Replacing the long-range repulsion in a C₁₁H₁₁ radical with one square by a short-range lower bound

The molecule is C₁₁H₁₁, with the SMILES [CH2]C1=CC(=C)C1=CC=CC=C. Its 11 carbons, numbered in that order, have one π orbital each, and the 11 bonds are 1–2–3–4–5, 6–7–8–9–10–11, 2–6 and 4–6. The Hamiltonian is H = −t Σ hᵢⱼ + U Σ nᵢ↑nᵢ↓ + Σ Vᵢⱼ(nᵢ − 1)(nⱼ − 1), where hᵢⱼ = Σσ (c†ᵢσ cⱼσ + h.c.) hops along a bond. Here t = 2.4 eV and U = 11.26 eV. The geometry is idealized as flat, with bonds of 1.4 Å, regular rings, radial bonds from the rings and 120° angles in the chains; 2–6–7–8, 6–7–8–9, 7–8–9–10 and 8–9–10–11 are trans. The last sum has each pair of atoms once. At r Å apart, Vᵢⱼ is Ohno's form U/√(1 + (Ur/14.4)²) rounded to 0.01 eV, which at the shortest distances gives 7.59 eV at 1.40 Å, 6.11 eV at 1.98 Å and 5.25 eV at 2.425 Å.

E₀ is the lowest energy of this finite Pariser–Parr–Pople model with 11 π electrons. How much of the repulsion can a short-range model keep, while staying below it as an operator?

Bounds are rounded outwards (lower ones down, upper ones up), and the uniform repulsion W is rounded down. Errors come from the printed numbers.

Up to one-body terms the repulsion is ½Σᵢⱼ Vᵢⱼnᵢnⱼ, with Vᵢᵢ = U. Some of its rows are:
atom 1: 11.26, 7.59, 4.99, 3.98, 2.91, 4.99, 3.98, 2.93, 2.44, 2.00, 1.74
atom 2: 7.59, 11.26, 7.59, 6.11, 3.98, 7.59, 4.99, 3.60, 2.79, 2.27, 1.91
atom 3: 4.99, 7.59, 11.26, 7.59, 4.99, 6.11, 3.98, 3.24, 2.50, 2.13, 1.79
atom 4: 3.98, 6.11, 7.59, 11.26, 7.59, 7.59, 4.99, 4.30, 3.08, 2.60, 2.10
atom 5: 2.91, 3.98, 4.99, 7.59, 11.26, 4.99, 3.98, 4.06, 2.99, 2.69, 2.15
atom 6: 4.99, 7.59, 6.11, 7.59, 4.99, 11.26, 7.59, 5.25, 3.67, 2.87, 2.31

Put xᵢ = nᵢ − 1, so that Σxᵢ = 0; all eigenvalues below are on such neutral vectors. If V − W is positive semidefinite on them, dropping ½x·(V − W)x can only lower the energy. This is Onsager's argument, and it leaves the repulsion W and a one-body potential. The simpler model's ground state, tried in the full H, also gives an upper bound. A uniform on-site W can be as large as V's least eigenvalue, 1.713 eV, whose charge pattern is (0.15, −0.46, 0.31, −0.47, 0.13, 0.57, −0.30, 0.12, −0.02, −0.02, −0.003). With W = 1.71 eV, the dropped term's mean in H's numerical ground state is spread over V's eigenvectors as follows.

eigenvalue v | ⟨x²⟩ along it | ½(v − 1.71)⟨x²⟩
1.713 | 0.6453 | 0.001
2.459 | 0.6327 | 0.237
2.800 | 0.5519 | 0.301
2.837 | 0.5279 | 0.297
3.870 | 0.4755 | 0.514
5.637 | 0.3004 | 0.590
6.151 | 0.2510 | 0.557
10.521 | 0.1265 | 0.557
11.038 | 0.1303 | 0.608
21.604 | 0.0498 | 0.495

A small semidefinite program then chooses, for each of three ranges, a W that is positive semidefinite on neutral vectors and makes that mean nearly least, and V − W ⪰ 0 is checked exactly after rounding. The table has each entry where some W isn't 0.

atom or pair | V | W on-site | W up to one bond | W up to two bonds
1 | 11.26 | 5.29 | 6.68 | 7.49
2 | 11.26 | 0.05 | 3.93 | 5.89
3 | 11.26 | 4.07 | 3.55 | 7.63
4 | 11.26 | 0.28 | 4.24 | 5.38
5 | 11.26 | 5.63 | 6.14 | 7.21
6 | 11.26 | 1.69 | 3.99 | 6.52
7 | 11.26 | 2.46 | 4.21 | 5.66
8 | 11.26 | 1.68 | 3.69 | 5.44
9 | 11.26 | 3.06 | 3.19 | 6.34
10 | 11.26 | 1.05 | 4.63 | 6.98
11 | 11.26 | 5.28 | 6.44 | 8.02
1–2 | 7.59 | 0 | 2.19 | 3.18
2–3 | 7.59 | 0 | 0.71 | 3.18
2–6 | 7.59 | 0 | 0.98 | 2.88
3–4 | 7.59 | 0 | 0.97 | 3.18
4–5 | 7.59 | 0 | 2.19 | 2.82
4–6 | 7.59 | 0 | 1.09 | 2.85
6–7 | 7.59 | 0 | 1.23 | 2.57
7–8 | 7.59 | 0 | 1.17 | 2.45
8–9 | 7.59 | 0 | 0.65 | 2.42
9–10 | 7.59 | 0 | 0.86 | 3.23
10–11 | 7.59 | 0 | 2.18 | 3.99
1–3 | 4.99 | 0 | 0 | 1.43
1–6 | 4.99 | 0 | 0 | 1.09
2–4 | 6.11 | 0 | 0 | 0.88
2–7 | 4.99 | 0 | 0 | 0.26
3–5 | 4.99 | 0 | 0 | 1.60
3–6 | 6.11 | 0 | 0 | 2.21
4–7 | 4.99 | 0 | 0 | 0.21
5–6 | 4.99 | 0 | 0 | 1.22
6–8 | 5.25 | 0 | 0 | 0.88
7–9 | 5.25 | 0 | 0 | 0.71
8–10 | 5.25 | 0 | 0 | 0.70
9–11 | 5.25 | 0 | 0 | 1.71

Each interacting model's energy is certified by Barta's inequality in Lieb's cone of spin-reflection-positive states, in about 2.5 s. The best determinant found gives −20.857 eV, which is 1.469 eV above the last row's upper bound. Errors are measured from that bound, as shares of this correlation energy.

W | largest eigenvalue of V − W | dropped term's mean in H's state | Σ⟨nᵢ↑nᵢ↓⟩ in the simpler model | E₀ ≥ | E₀ ≤ | lower bound's error
none (Hartree) | 21.60 | 7.313 | 2.67 | −31.662 | −19.847 | 636%
uniform on-site | 19.89 | 4.157 | 2.34 | −27.384 | −21.091 | 344%
on-site | 19.15 | 2.662 | 2.10 | −25.508 | −21.601 | 217%
up to one bond | 14.86 | 1.484 | 2.02 | −23.985 | −22.102 | 113%
up to two bonds | 7.47 | 0.505 | 1.90 | −22.858 | −22.297 | 36%
all of V | 0.00 | 0.000 | 1.85 | −22.327 | −22.326 | –

Cutting V off in the fluctuations x, while keeping the one-body potential, isn't safe. Taking U alone or U and the bonds' Vᵢⱼ as W leaves least eigenvalues of −9.55 and −9.84 eV in V − W, and gives energies of about −12.980 and −29.388 eV, the first of which is above E₀.